A nuclear rotor with a frozen quasiparticle at spin 17/2: bounds from sums of squares

A rigid core with rotational constants a_k = 1, 4, 4 carries a fixed angular momentum j = (0, 0, 13/2). Its energy is Σ a_k (S_k − j_k)², less the constant 169. On the 18 states of S = 17/2, with [S_x, S_y] = iS_z,
H = S_x² + 4 S_y² + 4 S_z² − 52 S_z.
Bound the lowest eigenvalue E.

Bounds are rounded outwards (lower ones down, upper ones up). Gaps and percentages come from the printed numbers, unless stated otherwise.

A coherent state along the unit vector n has ⟨S_x²⟩ = 68 n_x² + 4.25, so ⟨H⟩ = 68 n_x² + 272 n_y² + 272 n_z² − 442 n_z + 38.25. At n = (0, 0, 1), E ≤ −131.75. At the unrounded minimum the curvatures of ⟨H⟩/S are 4.000 and 52.00, so harmonic fluctuations would lower its −131.750 by (√52.00 − √4.000)²/4, to −138.539 (uncertified). With m the projection on the unrounded best n, the states m = 15/2 and 13/2 lie 28.0 and 59.0 above m = 17/2, and |⟨17/2|H|13/2⟩| ≈ 17.5. Mixing m ≥ 13/2 gives E ≤ −136.546, m ≥ 9/2 gives E ≤ −137.396 and m ≥ 1/2 gives E ≤ −137.498.

Berezin–Lieb. H is an integral over coherent-state projectors, which resolve the identity, of a function found by S_x → 9.5 n_x and S_x² → 9.5·10 n_x² − 4.75. So E is at least that function's minimum on the sphere. The function is 95 n_x² + 380 n_y² + 380 n_z² − 494 n_z − 42.75. Adding −95 (n² − 1) and completing squares, E ≥ −42.75 + 95 − 247²/285 ≥ −161.82.

Real squares. Adding −1 times the Casimir S_x² + S_y² + S_z² = 80.75 gives H − 80.75 = 3 S_y² + 3 S_z² − 52 S_z. Completing each square, E ≥ 80.75 − 26²/3 ≥ −144.59. Equality would need the sharp values S_y = 0 and S_z ≈ 8.67, against ΔS_x ΔS_y ≥ |⟨S_z⟩|/2 ≈ 4.335.

Complex squares are positive too, and bring in the commutators:
A = 0.2 S_x + 0.8 iS_y, A†A = 0.04 S_x² + 0.64 S_y² − 0.16 S_z,
B = 3.2 S_z − 25.6, B†B = 10.24 S_z² − 163.84 S_z + 655.36.
With −0.8 times the Casimir,
H − 64.6 = 0.2 S_x² + 3.2 S_y² + 3.2 S_z² − 52 S_z = A†A/0.2 + B†B/3.2 − 25.6²/3.2.
So E ≥ 64.6 − 25.6²/3.2 ≥ −140.20.

Diagonalization gives E ≤ −137.49869, which is about 5.75 below the best coherent state's −131.750. Gaps are shares of that 5.75. The ground state's unrounded moments give ⟨A†A/0.2⟩ ≈ 0.88 and ⟨B†B/3.2⟩ ≈ 1.8. The harmonic estimate is too low by 18%. The best sums of squares of polynomials of degree d in the spin give these bounds, beside the (uncertified) moments of their dual solutions. Each row has its own certificate, which isn't printed, so d = 1 can beat the rounded squares above.
d | operators | E ≥ | gap | ⟨S_x²⟩ | ⟨S_y²⟩ | ⟨S_z²⟩ | ⟨S_z⟩ | time
1 | 4 | −140.19964 | 47% | 15.88 | 1.01 | 63.87 | 7.99 | 20 ms
2 | 9 | −137.50046 | 0.031% | 10.21 | 1.70 | 68.84 | 8.27 | 60 ms
3 | 16 | −137.49870 | 0.00017% | 10.20 | 1.70 | 68.85 | 8.27 | 0.2 s
exact | – | −137.49870 | – | 10.20 | 1.70 | 68.85 | 8.27 | –

For other spins, with the linear terms multiplied by S/8.5, the energy, that scale and each method's gap are below. The row S = 17/2 uses the figures above, and the others unrounded ones.
S | E ≤ | scale | Berezin–Lieb | real squares | d = 1 | d = 2
2 | −4.18 | 0.714 | 1332% | 321% | 166% | ≤0.01%
4 | −25.96 | 2.08 | 693% | 189% | 85% | 0.012%
17/2 | −137.49 | 5.75 | 423% | 123% | 47% | 0.031%
17 | −583.06 | 13.6 | 309% | 90% | 29% | 0.040%
34 | −2393.50 | 30.5 | 249% | 72% | 18% | 0.038%